Li₃H⁹⁺ as a triangle with a tail: a lower bound from the local energy of a combination of Slater functions

An electron moves around these fixed nuclei, with positions (x, y, z) in bohr:
  1: charge 1 at (0.14, 0, 0)
  2: charge 3 at (−0.379, 0.3, 0)
  3: charge 3 at (−0.379, −0.3, 0)
  4: charge 3 at (0.754, 0, 0)
E is the ground-state energy. In atomic units, without the constant repulsion between the nuclei, H = −∇²/2 + V, where V is the sum over the nuclei of −(charge)/(distance from the nucleus). Write Δ for ∇².
A variational calculation with many Gaussians gives E ≈ −15.046 (computed). The task is to prove a lower bound without a basis set.

Terms that are alike share a coefficient, and are written as sums:
  Σ is over all the nuclei
  Σ_A is over nucleus 1
  Σ_C is over nucleus 4
  Σ_K is over the pairs (1, 2) and (1, 3), 0.60 apart
  Σ_L is over the pair (1, 4), 0.61 apart
  Σ_M is over the pair (2, 3), 0.60 apart
  Σ_T is over the triple (1, 2, 3)
Inside a sum, a, b and d are the electron's distances from the first, second and third nucleus. So |∇a| = 1 and Δa = 2/a, and c = ∇a·∇b is the cosine of the angle between the directions to the two nuclei. Also r² = x² + y² + z².

For a positive function P, which may have cusps but no kink across a surface, the local energy of φ = P is
  W = Hφ/φ = V − ΔP/(2P).
For any state ψ, integration by parts gives ⟨ψ|H − W|ψ⟩ = ∫|∇ψ − ψ∇φ/φ|²/2 ≥ 0, so E ≥ inf W (Barta's inequality). If P is a linear combination of fixed functions, W ≥ a given bound is one linear constraint on the coefficients for each point, so the best bound comes from linear programs, and needs no integrals. Only a few constraints are active. Adding a multiple of f to P changes W at the rate ((V − W)f − Δf/2)/P. The sum of these rates, weighted by the active constraints' Lagrange multipliers, is the rate at which the best bound starts to change, so it gives the coefficient's sign. The exception is an f that outgrows P far away, as a negative coefficient would then make P negative. Limits are for ε → 0⁺. Where W diverges, the constraint is that its leading coefficient is not negative, and the rates are those of that coefficient. The rates use the printed coefficients. Multipliers and optimized values are only computed. The multipliers add up to 1, apart from those where W diverges, and negligible ones are left out. “Proved” means that P > 0 and W ≥ the bound were verified for all configurations by interval arithmetic on boxes, with 1/r as a coordinate far away, and with each pole bounded through its coefficient. Proved bounds are rounded down, and the gaps and their percentages come from the bounds and E as printed.

Far away, W tends to −k²/2 if P falls off as exp(−kr), so the bound can only approach E if k ≤ √(−2E) ≈ 5.49. Start with equal orbitals on all the nuclei, P = Σ(exp(−5.2a)). At a nucleus, W has a pole with coefficient 5.2/P minus the charge. For one nucleus of each kind:
  nucleus 1: P ≈ 1.130, coefficient 3.602
  nucleus 2: P ≈ 1.091, coefficient 1.766
  nucleus 4: P ≈ 1.046, coefficient 1.971
No pole is negative, and E ≥ −22.4 is proved, which leaves a gap of 7.4 to the computed E. W is lowest at (−0.27, 0, 0), 0.32 from nuclei 2 and 3, which is constraint (1).

Each new term comes from a scan of simple ones, with exponents and constants sized from the variational calculation. Every candidate in turn is added, with all the coefficients roughly optimized, and is set aside if that fails or makes them very large. One of the rest is picked by how close its bound comes to the computed E, with a penalty for a long formula. The other candidates shown are sampled afterwards, favouring those that gain, but leaving out any that beat it or nearly tie. Pairs of the candidates shown are tried too, though some may be skipped. A pair is kept only if it looks clearly better than those tried that include the term picked and have no tiny coefficient. The search also tries dropping a term that it added earlier. These tries are reported only when they are adopted.

Round 1. About 110 candidates are tried for a term βf, including these:
  f = Σ_A(a exp(−15a)), Δf = Σ_A((2/a − 60 + 225a) exp(−15a)).
  f = Σ_K((b − a) exp(−5.2b)), Δf = Σ_K((−2/a + 2/b − 10.4(b − a)/b + 10.4(c − 1) + 27.04(b − a)) exp(−5.2b)).
  f = Σ_T(exp(−1.8a − 1.8b − 1.8d)).
  f = x² exp(−5.2√(0.2 + r²))/(0.2 + r²), Δf = (2/(0.2 + r²) − 36.4x²/((0.2 + r²)√(0.2 + r²)) − 14x²/(0.2 + r²)² + 27.04r²x²/(0.2 + r²)² + 26r²x²/((0.2 + r²)²√(0.2 + r²)) + 8r²x²/(0.2 + r²)³) exp(−5.2√(0.2 + r²)).
  f = Σ_M((a + b) exp(−2.6a − 2.6b)), Δf = Σ_M((2/a − 5.2(a + b)/a + 2/b − 5.2(a + b)/b − 10.4(1 + c) + 13.52(1 + c)(a + b)) exp(−2.6a − 2.6b)). It outgrows P far away, so β ≥ 0.
With all the coefficients optimized again:
  f | rate at (1) | best β | bound
  Σ_A(a exp(−15a)) | −0.082 | −10 | −21.7
  Σ_K((b − a) exp(−5.2b)) | 4.7 | 0.83 | −19.2
  Σ_T(exp(−1.8a − 1.8b − 1.8d)) | 4.1 | 2.2 | −18.3
  x² exp(−5.2√(0.2 + r²))/(0.2 + r²) | 1.1 | 2.0 | −20.4
  Σ_M((a + b) exp(−2.6a − 2.6b)) | 1.2 | 5.6 | −19.9
Keep Σ_T(exp(−1.8a − 1.8b − 1.8d)), so that P = Σ(exp(−5.2a)) + β Σ_T(exp(−1.8a − 1.8b − 1.8d)).
With β = 3, E ≥ −18.4 is proved, which leaves a gap of 3.4.

Round 2. About 110 candidates are tried for a term γf, including these:
  f = exp(−5.2√(0.5 + r²)), Δf = (27.04r²/(0.5 + r²) + 5.2r²/((0.5 + r²)√(0.5 + r²)) − 15.6/√(0.5 + r²)) exp(−5.2√(0.5 + r²)).
  f = Σ_K(b² exp(−5.2a)), Δf = Σ_K((6 − 10.4b²/a + 27.04b² − 20.8bc) exp(−5.2a)). It outgrows P far away, so γ ≥ 0.
  f = Σ_K(exp(−5.2a − 2.6b)), Δf = Σ_K((−10.4/a − 5.2/b + 6.76(5 + 4c)) exp(−5.2a − 2.6b)).
  f = Σ_L((a + b)² exp(−2.6a − 2.6b)), Δf = Σ_L((4(a + b)/a − 5.2(a + b)²/a + 4(a + b)/b − 5.2(a + b)²/b + 4(1 + c) − 20.8(1 + c)(a + b) + 13.52(1 + c)(a + b)²) exp(−2.6a − 2.6b)). It outgrows P far away, so γ ≥ 0.
  f = Σ_L(exp(−5a − 5b)), Δf = Σ_L((−10/a − 10/b + 50 + 50c) exp(−5a − 5b)).
  f = Σ_M(b exp(−5.2a) + a exp(−5.2b)), Δf = Σ_M((2/b − 10.4b/a + 27.04b − 10.4c) exp(−5.2a) + (2/a − 10.4a/b + 27.04a − 10.4c) exp(−5.2b)). It outgrows P far away, so γ ≥ 0.
With all the coefficients optimized again:
  f | best γ | bound
  exp(−5.2√(0.5 + r²)) | 15 | −17.8
  Σ_K(b² exp(−5.2a)) | 1.2 | −17.5
  Σ_K(exp(−5.2a − 2.6b)) | −1.9 | −17.3
  Σ_L((a + b)² exp(−2.6a − 2.6b)) | 0.12 | −18.1
  Σ_L(exp(−5a − 5b)) | −0.14 | −18.3
  Σ_M(b exp(−5.2a) + a exp(−5.2b)) | no gain (meaning under about 1% of what is left to gain)
Keep Σ_K(exp(−5.2a − 2.6b)), so that P = Σ(exp(−5.2a)) + β Σ_T(exp(−1.8a − 1.8b − 1.8d)) + γ Σ_K(exp(−5.2a − 2.6b)).
With γ = −2 and β = 5.4, E ≥ −17.4 is proved, which leaves a gap of 2.4.

Round 3. So far k = 5.2. Try other values in P = Σ(exp(−ka)) + β Σ_T(exp(−ka/3 − kb/3 − kd/3)) + γ Σ_K(exp(−ka − 0.5kb)), with k/3 rounded up to two digits, optimizing the coefficients for each:
  k = 3.9: −18.96
  k = 4.3: −17.05
  k = 4.7: −16.42
  k = 5.1: −16.97
  k = 5.2: −17.34
  k = 5.4: −17.86
Keep k = 4.7, so that P = Σ(exp(−4.7a)) + β Σ_T(exp(−1.6a − 1.6b − 1.6d)) + γ Σ_K(exp(−4.7a − 2.35b)).
With γ = −1.6 and β = 4.5, E ≥ −16.46 is proved, which leaves a gap of 1.4.
At the optimum, the active constraints are:
  (1) (0.49, 0, 0), 0.26 from nucleus 4: multiplier 0.69
  (2) (−0.1, 0.26, 0), 0.28 from nucleus 2: multiplier 0.26
  (3) (−0.01, 0, 0), 0.15 from nucleus 1: multiplier 0.05

Round 4. About 100 candidates are tried for a term δf, including these:
  f = z² exp(−4.7√(0.2 + r²))/(0.2 + r²), Δf = (2/(0.2 + r²) − 32.9z²/((0.2 + r²)√(0.2 + r²)) − 14z²/(0.2 + r²)² + 22.09r²z²/(0.2 + r²)² + 23.5r²z²/((0.2 + r²)²√(0.2 + r²)) + 8r²z²/(0.2 + r²)³) exp(−4.7√(0.2 + r²)).
  f = Σ_L((a − b)² exp(−2.35a − 2.35b)), Δf = Σ_L((4(a − b)/a − 4.7(a − b)²/a − 4(a − b)/b − 4.7(a − b)²/b + 4(1 − c) + 11.045(1 + c)(a − b)²) exp(−2.35a − 2.35b)).
  f = y² exp(−10√(0.2 + r²)), Δf = (2 + 100r²y²/(0.2 + r²) + 10r²y²/((0.2 + r²)√(0.2 + r²)) − 70y²/√(0.2 + r²)) exp(−10√(0.2 + r²)).
  f = Σ_T(abd exp(−1.6a − 1.6b − 1.6d)).
With all the coefficients optimized again:
  f | rates at (1), (2), (3) | weighted sum | best δ | bound
  z² exp(−4.7√(0.2 + r²))/(0.2 + r²) | −0.18, −0.34, −0.62 | −0.24 | −1.1 | −16.16
  Σ_L((a − b)² exp(−2.35a − 2.35b)) | −1.5, −0.014, 0.82 | −1.0 | −2.1 | −16.02
  y² exp(−10√(0.2 + r²)) | −0.0023, 0.012, −0.012 | 0.00093 | no gain
  Σ_T(abd exp(−1.6a − 1.6b − 1.6d)) | −0.025, −0.044, −0.15 | −0.036 | no gain
Keep Σ_L((a − b)² exp(−2.35a − 2.35b)), so that P = Σ(exp(−4.7a)) + β Σ_T(exp(−1.6a − 1.6b − 1.6d)) + γ Σ_K(exp(−4.7a − 2.35b)) + δ Σ_L((a − b)² exp(−2.35a − 2.35b)).
With δ = −2, γ = −1.5 and β = 6, E ≥ −16.05 is proved, which leaves a gap of 1.0.

Round 5. About 100 candidates are tried for a term ηf, including these:
  f = Σ_K(exp(−2.35a − 2.35b)), Δf = Σ_K((−4.7/a − 4.7/b + 11.045(1 + c)) exp(−2.35a − 2.35b)).
  f = Σ_C(exp(−4.7a)/(1 + a)), Δf = Σ_C((−9.4/(a(1 + a)) + 22.09/(1 + a) − 2/(a(1 + a)²) + 9.4/(1 + a)² + 2/(1 + a)³) exp(−4.7a)).
  f = Σ_M(b² exp(−4.7a) + a² exp(−4.7b)), Δf = Σ_M((6 − 9.4b²/a + 22.09b² − 18.8bc) exp(−4.7a) + (6 − 9.4a²/b + 22.09a² − 18.8ac) exp(−4.7b)). It outgrows P far away, so η ≥ 0.
  f = Σ_M(ab exp(−5a − 5b)), Δf = Σ_M((2a/b + 2b/a − 10a(2 + c) − 10b(2 + c) + 2c + 50ab(1 + c)) exp(−5a − 5b)).
  f = Σ_T(abd exp(−1.6a − 1.6b − 1.6d)).
With all the coefficients optimized again:
  f | best η | bound
  Σ_K(exp(−2.35a − 2.35b)) | −0.21 | −15.99
  Σ_C(exp(−4.7a)/(1 + a)) | −0.33 | −16.01
  Σ_M(b² exp(−4.7a) + a² exp(−4.7b)) | no gain
  Σ_M(ab exp(−5a − 5b)) | 6.7 | −15.87
  Σ_T(abd exp(−1.6a − 1.6b − 1.6d)) | no gain
Keep Σ_M(ab exp(−5a − 5b)), so that P = Σ(exp(−4.7a)) + β Σ_T(exp(−1.6a − 1.6b − 1.6d)) + γ Σ_K(exp(−4.7a − 2.35b)) + δ Σ_L((a − b)² exp(−2.35a − 2.35b)) + η Σ_M(ab exp(−5a − 5b)).
With η = 7, δ = −4, γ = −1.1 and β = 5.2, E ≥ −15.89 is proved, which leaves a gap of 0.84.

Round 6. About 100 candidates are tried for a term ζf, including these:
  f = Σ_A(a exp(−4.7a)), Δf = Σ_A((2/a − 18.8 + 22.09a) exp(−4.7a)). It outgrows P far away, so ζ ≥ 0.
  f = Σ_L(exp(−3.76a − 0.94b)), Δf = Σ_L((−7.52/a − 1.88/b + 0.8836(17 + 8c)) exp(−3.76a − 0.94b)).
  f = Σ_L(exp(−2.35a − 2.35b)), Δf = Σ_L((−4.7/a − 4.7/b + 11.045(1 + c)) exp(−2.35a − 2.35b)).
  f = Σ_A(a exp(−10a)), Δf = Σ_A((2/a − 40 + 100a) exp(−10a)).
With all the coefficients optimized again:
  f | best ζ | bound
  Σ_A(a exp(−4.7a)) | no gain
  Σ_L(exp(−3.76a − 0.94b)) | −0.38 | −15.77
  Σ_L(exp(−2.35a − 2.35b)) | −0.69 | −15.74
  Σ_A(a exp(−10a)) | −0.91 | −15.84
Keep Σ_L(exp(−2.35a − 2.35b)), so that P = Σ(exp(−4.7a)) + β Σ_T(exp(−1.6a − 1.6b − 1.6d)) + γ Σ_K(exp(−4.7a − 2.35b)) + δ Σ_L((a − b)² exp(−2.35a − 2.35b)) + η Σ_M(ab exp(−5a − 5b)) + ζ Σ_L(exp(−2.35a − 2.35b)).
With ζ = −0.7, η = 9, δ = −3.4, γ = −1.17 and β = 5.1, E ≥ −15.75 is proved, which leaves a gap of 0.70.
At the optimum, the active constraints are:
  (1) (0.05, 0.41, 0), 0.42 from nucleus 1: multiplier 0.37
  (2) (−0.7, 0, 0), 0.44 from nuclei 2 and 3: multiplier 0.37
  (3) (−0.44, 0.2, 0), 0.12 from nucleus 2: multiplier 0.2
  (4) (0.6, 0.25, 0.01), 0.29 from nucleus 4: multiplier 0.04
  (5) (0.06, 0, 0), 0.080 from nucleus 1: multiplier 0.02

Round 7. About 100 candidates are tried for a term κf, including these:
  f = y² exp(−4.7√(0.2 + r²))/(0.2 + r²), Δf = (2/(0.2 + r²) − 32.9y²/((0.2 + r²)√(0.2 + r²)) − 14y²/(0.2 + r²)² + 22.09r²y²/(0.2 + r²)² + 23.5r²y²/((0.2 + r²)²√(0.2 + r²)) + 8r²y²/(0.2 + r²)³) exp(−4.7√(0.2 + r²)).
  f = Σ_M((a − b)² exp(−2.35a − 2.35b)), Δf = Σ_M((4(a − b)/a − 4.7(a − b)²/a − 4(a − b)/b − 4.7(a − b)²/b + 4(1 − c) + 11.045(1 + c)(a − b)²) exp(−2.35a − 2.35b)).
  f = y² exp(−10√(0.2 + r²)).
  f = Σ_C(exp(−10a)), Δf = Σ_C((100 − 20/a) exp(−10a)).
  f = Σ_M(ab exp(−7.5a − 7.5b)), Δf = Σ_M((2a/b + 2b/a − 15a(2 + c) − 15b(2 + c) + 2c + 112.5ab(1 + c)) exp(−7.5a − 7.5b)).
With all the coefficients optimized again:
  f | rates at (1), (2), (3), (4), (5) | weighted sum | best κ | bound
  y² exp(−4.7√(0.2 + r²))/(0.2 + r²) | 1.0, −0.049, −0.074, −0.070, −0.63 | 0.32 | 0.28 | −15.68
  Σ_M((a − b)² exp(−2.35a − 2.35b)) | −0.0064, −0.40, 0.35, −0.011, −0.11 | −0.083 | no gain
  y² exp(−10√(0.2 + r²)) | 0.018, −0.00041, −0.00092, −0.00099, −0.012 | 0.0060 | 23 | −15.67
  Σ_C(exp(−10a)) | −0.022, −0.000036, −0.00025, −3.4, −0.050 | −0.15 | −0.12 | −15.73
  Σ_M(ab exp(−7.5a − 7.5b)) | −0.0018, −0.00060, 0.00014, −0.000037, −0.0032 | −0.00093 | no gain
Keep y² exp(−10√(0.2 + r²)), so that P = Σ(exp(−4.7a)) + β Σ_T(exp(−1.6a − 1.6b − 1.6d)) + γ Σ_K(exp(−4.7a − 2.35b)) + δ Σ_L((a − b)² exp(−2.35a − 2.35b)) + η Σ_M(ab exp(−5a − 5b)) + ζ Σ_L(exp(−2.35a − 2.35b)) + κy² exp(−10√(0.2 + r²)).
With κ = 20, ζ = −0.8, η = 14, δ = −4, γ = −0.9 and β = 3.93, E ≥ −15.68 is proved, which leaves a gap of 0.63.

Round 8. About 100 candidates are tried for a term νf, including these:
  f = Σ_K(exp(−2.35a − 4.7b)), Δf = Σ_K((−4.7/a − 9.4/b + 5.5225(5 + 4c)) exp(−2.35a − 4.7b)).
  f = Σ_K(exp(−4.7b)/(1 + a)), Δf = Σ_K((−9.4/(b(1 + a)) + 22.09/(1 + a) − 2/(a(1 + a)²) + 9.4c/(1 + a)² + 2/(1 + a)³) exp(−4.7b)).
  f = x exp(−10√(0.2 + r²)), Δf = (100r²x/(0.2 + r²) + 10r²x/((0.2 + r²)√(0.2 + r²)) − 50x/√(0.2 + r²)) exp(−10√(0.2 + r²)).
  f = Σ_M(exp(−2.35a − 2.35b)), Δf = Σ_M((−4.7/a − 4.7/b + 11.045(1 + c)) exp(−2.35a − 2.35b)).
  f = Σ_C(a² exp(−4.7a)), Δf = Σ_C((6 − 28.2a + 22.09a²) exp(−4.7a)). It outgrows P far away, so ν ≥ 0.
With all the coefficients optimized again:
  f | best ν | bound
  Σ_K(exp(−2.35a − 4.7b)) | −0.088 | −15.66
  Σ_K(exp(−4.7b)/(1 + a)) | −0.11 | −15.66
  x exp(−10√(0.2 + r²)) | 28 | −15.60
  Σ_M(exp(−2.35a − 2.35b)) | 0.43 | −15.50
  Σ_C(a² exp(−4.7a)) | no gain
Keep Σ_M(exp(−2.35a − 2.35b)), so that P = Σ(exp(−4.7a)) + β Σ_T(exp(−1.6a − 1.6b − 1.6d)) + γ Σ_K(exp(−4.7a − 2.35b)) + δ Σ_L((a − b)² exp(−2.35a − 2.35b)) + η Σ_M(ab exp(−5a − 5b)) + ζ Σ_L(exp(−2.35a − 2.35b)) + κy² exp(−10√(0.2 + r²)) + ν Σ_M(exp(−2.35a − 2.35b)).
With ν = 0.43, κ = 50, ζ = −0.5, η = 9, δ = −4, γ = −0.97 and β = 4.7, E ≥ −15.52 is proved, which leaves a gap of 0.47.

In all, P = Σ(exp(−4.7a)) + 4.7 Σ_T(exp(−1.6a − 1.6b − 1.6d)) − 0.97 Σ_K(exp(−4.7a − 2.35b)) − 4 Σ_L((a − b)² exp(−2.35a − 2.35b)) + 9 Σ_M(ab exp(−5a − 5b)) − 0.5 Σ_L(exp(−2.35a − 2.35b)) + 50y² exp(−10√(0.2 + r²)) + 0.43 Σ_M(exp(−2.35a − 2.35b))
gives E ≥ −15.52. The gap is 3.2% of the binding energy, −E.